Weighted clusters for a compass-type model on a 1/8-depleted simple cubic lattice, K = (−1, −0.5)

Spins 1/2 with Pauli matrices σ = (X, Y, Z) sit on an infinite simple cubic lattice with 1/8 of its sites removed. Its 3D cell has seven sites (A1 to A3, B, C1 to C3), and C3(0,−1,0) is C3 shifted by (0,−1,0) cells. Each cell's 18 bonds form two symmetry classes:
class 1, K₁ = −1: x-bonds A1–C1, A1–C3(0,−1,0), A2–C1(0,0,1), A2–C2(0,−1,0), A3–C2, A3–C3(0,0,1); y-bonds A1–C1(−1,0,0), A1–C3, A2–C1, A2–C2, A3–C2(−1,0,0), A3–C3 (making a connected net)
class 2, K₂ = −0.5: x-bonds A1–B, A2–B(1,0,0), A3–B; y-bonds A1–B(0,0,−1), A2–B, A3–B(0,1,0) (making a connected net)
H = Σ K σᵞᵢσᵞⱼ counts each bond once. Here γ is the bond's own axis. Bound the ground-state energy per site, e.

Bounds are rounded outwards (lower ones down, upper ones up), and a tiny safety margin can shift even round values. Gaps and percentages come from the printed numbers.

Let k₁, k₂ be the means of ⟨σᵞσᵞ⟩ over each class. Then e = −(12/7)k₁ − (3/7)k₂. A symmetry that permutes the bonds' axes permutes X, Y and Z with them, by a rotation that includes time reversal if the permutation is odd. A site's half of its bonds splits by axis into anticommuting sums, with norms (1.25, 1.25) at A1, (0.75, 0.75) at B and (1, 1) at C1. Their squares add, so e ≥ −(3/7)√(1.25² + 1.25²) − (1/7)√(0.75² + 0.75²) − (3/7)√(1² + 1²) ≥ −1.5153.

Any state bounds e from above. These repeat a unit along the given cell vectors, perhaps with commuting or disjoint gates on top, so that interval arithmetic can evaluate them on the infinite lattice.
optimized unit | repeated by | e ≤
seven unentangled spins | (1,0,0) (0,1,0) (0,0,1) | −1.0714
seven spins with 18 commuting gates exp(−iθSᶻSᶻ), one a bond, in local axes | (1,0,0) (0,1,0) (0,0,1) | −1.1780
two 14-site clusters | (1,0,0) (0,2,0) (0,1,−2) | −1.1739
two 14-site clusters joined by four 4-site and four 3-site gates | (1,0,0) (0,2,0) (0,1,−2) | −1.1839

For Anderson's cluster bound, spread one cell's total couplings, −12 for k₁ and −3 for k₂, over the matching terms in a cluster, to make an operator W. Averaged over its symmetry copies, ⟨W⟩ = 7e in the ground state, so e ≥ λ/7 for its lowest eigenvalue λ. The weights can be tuned, and other terms added with weights that cancel over equivalent places, since neither changes that average. These are six of 50 clusters tried with tuned weights, each the best trade-off of bound and simplicity in its size range, except IV, picked as a weaker contrast:
I, C1 with three of its four neighbours and one further site: C1, A1, A1(1,0,0), A2(0,0,−1), B(0,0,−1)
II, C1 with its four neighbours and two further sites: C1, A1, A2, A1(1,0,0), A2(0,0,−1), B(1,0,0), B(0,0,−1)
III, C1 with its four neighbours and four further sites: C1, A1, A2, A1(1,0,0), A2(0,0,−1), B, B(1,0,−1), B(1,0,0), B(0,0,−1)
IV, a class-1 hexagon with three of its 16 neighbours: A1, C3, A3, C2(−1,0,0), A2(−1,0,0), C1(−1,0,0), B(−1,0,0), B(0,1,0), B(0,0,−1)
V, A1 with its six neighbours and four further sites: A1, B, B(0,0,−1), C1, C3, C1(−1,0,0), C3(0,−1,0), A2, A3(0,−1,0), A3(0,0,−1), A2(−1,0,−1)
VI, A1 with its six neighbours and six further sites: A1, B, B(0,0,−1), A2, A3(0,−1,0), A3(0,0,−1), A2(−1,0,−1), C2(0,−1,0), C2(−1,0,−1), C1, C3, C1(−1,0,0), C3(0,−1,0)

The table has certified lower bounds on e, with the number of free weights in brackets. The gap is from a row's best bound to the best trial state's energy, relative to that energy's magnitude, 1.1839.
cluster | sites | bonds by class | equal weights | tuned weights | added pair terms | added four-site terms | gap | seconds
I | 5 | 3+2 | −1.4351 | −1.4301 (3) | −1.4301 (11) | −1.4301 (17) | 21% | 0.1
II | 7 | 4+4 | −1.3578 | none free | none free | none free | 15% | 0.1
III | 9 | 4+8 | −1.3963 | −1.3562 (1) | −1.3562 (4) | not run | 15% | 0.2
IV | 9 | 6+3 | −2.1429 | none free | −1.7585 (2) | none free | 49% | 0.3
V | 11 | 8+6 | −1.4543 | −1.3159 (2) | −1.2738 (8) | not run | 7.6% | 3
VI | 13 | 12+6 | −1.3343 | −1.2976 (3) | −1.2675 (21) | not run | 7.1% | 38
On VI, tuned weights close 24% of the gap from −1.3343 and added pair terms 20%. The 7 sites of II beat the 9 of IV by 0.4007.

Number the sites of VI from 1 to 13. Each row's terms share its weight evenly.
for | terms | equal weight | mean in a ground state of that W | tuned weight
k₁ | 1–10, 1–11, 1–12, 1–13 | −4 | 0.582 | −7.7
k₁ | 4–8, 5–8, 6–9, 7–9 | −4 | 0.714 | −1
k₁ | 4–10, 5–13, 6–11, 7–12 | −4 | 0.623 | −3.3
k₂ | 1–2, 1–3 | −1 | 0.521 | −1.8
k₂ | 2–4, 2–5, 3–6, 3–7 | −2 | 0.573 | −1.2
Equal weights let k₁ be 0.582 on 1–10 but 0.714 on the equivalent 4–8. Tuning gives these two terms the weights −1.9 and −0.25, and both means become 0.616 in a mixture of the tuned W's lowest states. With these rounded weights, interval Cholesky factorization proves W ≥ −9.0833, so e ≥ −1.2977. The table's −1.2976 comes from a separate certificate, with the weights tuned to seven decimals.

That optimum still tells apart operators that the lattice makes equivalent. Added terms equalize the set below, the best of up to four tried, using one of the 18 further free weights.
added terms | mean beforehand | weight
X₂X₁₀, X₂X₁₃, Y₃Y₁₁, Y₃Y₁₂ | 0.625 | 2
X₃X₁₁, X₃X₁₂, Y₂Y₁₀, Y₂Y₁₃ | 0.454 | −2
The five earlier weights are now −9.7, −0.3, −2, −3.6, 0.6. With this rounding, W ≥ −8.8740, so e ≥ −1.2678, a gain of 0.0299. The table's −1.2675 comes from a separate certificate, with all 21 free weights tuned to seven decimals.

The best lower bound is the table's entry for VI with added pair terms, whose certificate isn't printed. So −1.2675 ≤ e ≤ −1.1839, which is 0.1125 to 0.1961 below the unentangled state's −1.0714. Diagonalizing 14 sites with periods (1,1,0) (1,0,1) (0,1,1) gives an uncertified −1.2111.
uncertified mean | optimum of cluster VI | best trial state | difference × coefficient in e
k₁ | 0.6012 | 0.5628 | 0.0658
k₂ | 0.5527 | 0.5114 | 0.0177
The last column adds up to 0.0835, which differs from cluster VI's gap of 0.0836 owing to rounding.

Retuning cluster V, without added terms, at other values of K₂ gives these bounds, beside its uncertified means:
K₂ | e ≥ | k₁ | k₂
−1.1 | −1.6273 | 0.61 | 0.61
−0.9 | −1.5223 | 0.61 | 0.61
−0.7 | −1.4184 | 0.62 | 0.60
−0.3 | −1.2157 | 0.62 | 0.57
−0.1 | −1.1212 | 0.63 | 0.51
0.3 | −1.2158 | 0.62 | −0.57
Used as a trial state at another K₂, the original ground state has energy e + ((6/7)k₂)(K₂ + 0.5), which can't be below that row's bound. Since e ≤ −1.1839, K₂ = −0.1 gives k₂ ≥ (−1.1212 + 1.1839)/(12/35) ≥ 0.182 and K₂ = −1.1 gives k₂ ≤ (−1.6273 + 1.1839)/(−18/35) ≤ 0.863.